Temple's inequality by Wick ordering in two dimensions

(a) A particle in two dimensions has H = −∇² + V with V = x⁴/10 + y⁴/10 + 4x² + xy/2 + y² (ħ²/2m = 1). E₀ is its lowest energy. Enclose E₀ from the mean and variance of H in a Gaussian.
(b) As in (a), with V = x⁴/10 + y⁴/5 + 4x² + xy/2 + y².

Bounds are rounded outwards (lower ones down, upper ones up), and energy variances are rounded up. Gaps and percentages come from the rounded numbers as printed.

(a) The ground state is unchanged by every reversal of coordinates that keeps V; let E₁ be the next such level. With V₀ = 4x² + y²,
  V − V₀ = (1/10)(x² − y²)² + (1/5)(xy + 5/4)² − 5/16
V₀'s first such excited state is the one that grows as y² times its Gaussian, at 2 + 1 + 2 + 2 = 7, so E₁ ≥ 7 − 5/16 > 33/5 = ρ. If E₁ ≥ ρ, then (H − E₀)(H − ρ) ≥ 0, so a state of mean energy η < ρ and variance σ² gives Temple's bounds η − σ²/(ρ − η) ≤ E₀ ≤ η.

If a Gaussian φ² gives x the variance α, the Wick powers :x²: = x² − α, :x³: = x³ − 3αx and :x⁴: = x⁴ − 6αx² + 3α² are orthogonal, with ⟨(:xⁿ:)²⟩ = n!αⁿ. Mixed powers are their products. In them, the constant term of Hφ/φ is η and the rest gives σ².

Take φ = e^(−x² − y²/2), with variances (1/4, 1/2). Then
  Hφ/φ = x⁴/10 + y⁴/10 + xy/2 + 3
    = (1/10):x⁴: + (1/10):y⁴: + (3/20):x²: + (1/2):xy: + (3/10):y²: + 99/32
  σ² = (1/10)²(3/32) + (1/10)²(3/2) + (3/20)²(1/8) + (1/2)²(1/8) + (3/10)²(1/2) ≤ 0.095
with 47% of that from :y²:. So η = 99/32 and E₀ ≥ 99/32 − 0.095/(33/5 − 99/32) > 3.0666.

Take φ = e^(−x² − 9y²/16), with variances (1/4, 4/9). Then
  Hφ/φ = x⁴/10 + y⁴/10 + xy/2 − 17y²/64 + 25/8
    = (1/10):x⁴: + (1/10):y⁴: + (3/20):x²: + (1/2):xy: + (1/960):y²: + 13327/4320
  σ² = (1/10)²(3/32) + (1/10)²(2048/2187) + (3/20)²(1/8) + (1/2)²(1/9) + (1/960)²(32/81) ≤ 0.0409
with 68% of that from :xy:. So η = 13327/4320 and E₀ ≥ 13327/4320 − 0.0409/(33/5 − 13327/4320) > 3.0733.

So 3.0733 ≤ E₀ ≤ 3.0850, a gap of 0.38% of the zero-point energy. Numerically (uncertified) E₀ ≈ 3.07930. On the same scale the lower bounds 3.0666 and 3.0733 miss it by 0.41% and 0.19%, and the upper bounds 3.0938 and 3.0850 by 0.47% and 0.19%.

(b) With V₀ = 25x²/9 + 16y²/9,
  V − V₀ = (1/10)(x² − 5y²/6 + 35/18)² + (47/360)(y² − 335/141)² + x²y²/6 + (5/6)(x + 3y/10)² + 11y²/120 − 1415/1269
V₀'s first such excited state is the one that grows as y² times its Gaussian, at 5/3 + 4/3 + 8/3 + 8/3 = 25/3, so E₁ ≥ 25/3 − 1415/1269 > 36/5 = ρ.

Take φ = e^(−x² − y²/2), with variances (1/4, 1/2). Then
  Hφ/φ = x⁴/10 + y⁴/5 + xy/2 + 3
    = (1/10):x⁴: + (1/5):y⁴: + (3/20):x²: + (1/2):xy: + (3/5):y²: + 507/160
  σ² = (1/10)²(3/32) + (1/5)²(3/2) + (3/20)²(1/8) + (1/2)²(1/8) + (3/5)²(1/2) ≤ 0.275
with 65% of that from :y²:. So η = 507/160 and E₀ ≥ 507/160 − 0.275/(36/5 − 507/160) = 12799/4128 > 3.1005.

Take φ = e^(−x² − 3y²/5), with variances (1/4, 5/12). Then
  Hφ/φ = x⁴/10 + y⁴/5 + xy/2 − 11y²/25 + 16/5
    = (1/10):x⁴: + (1/5):y⁴: + (3/20):x²: + (1/2):xy: + (3/50):y²: + 1507/480
  σ² = (1/10)²(3/32) + (1/5)²(625/864) + (3/20)²(1/8) + (1/2)²(5/48) + (3/50)²(25/72) ≤ 0.06
with 48% of that from :y⁴:. So η = 1507/480 and E₀ ≥ 1507/480 − 0.06/(36/5 − 1507/480) > 3.1248.

So 3.1248 ≤ E₀ ≤ 3.1396, a gap of 0.47% of the zero-point energy. Numerically (uncertified) E₀ ≈ 3.13274. On the same scale the lower bounds 3.1005 and 3.1248 miss it by 1.0% and 0.25%, and the upper bounds 3.1688 and 3.1396 by 1.2% and 0.22%.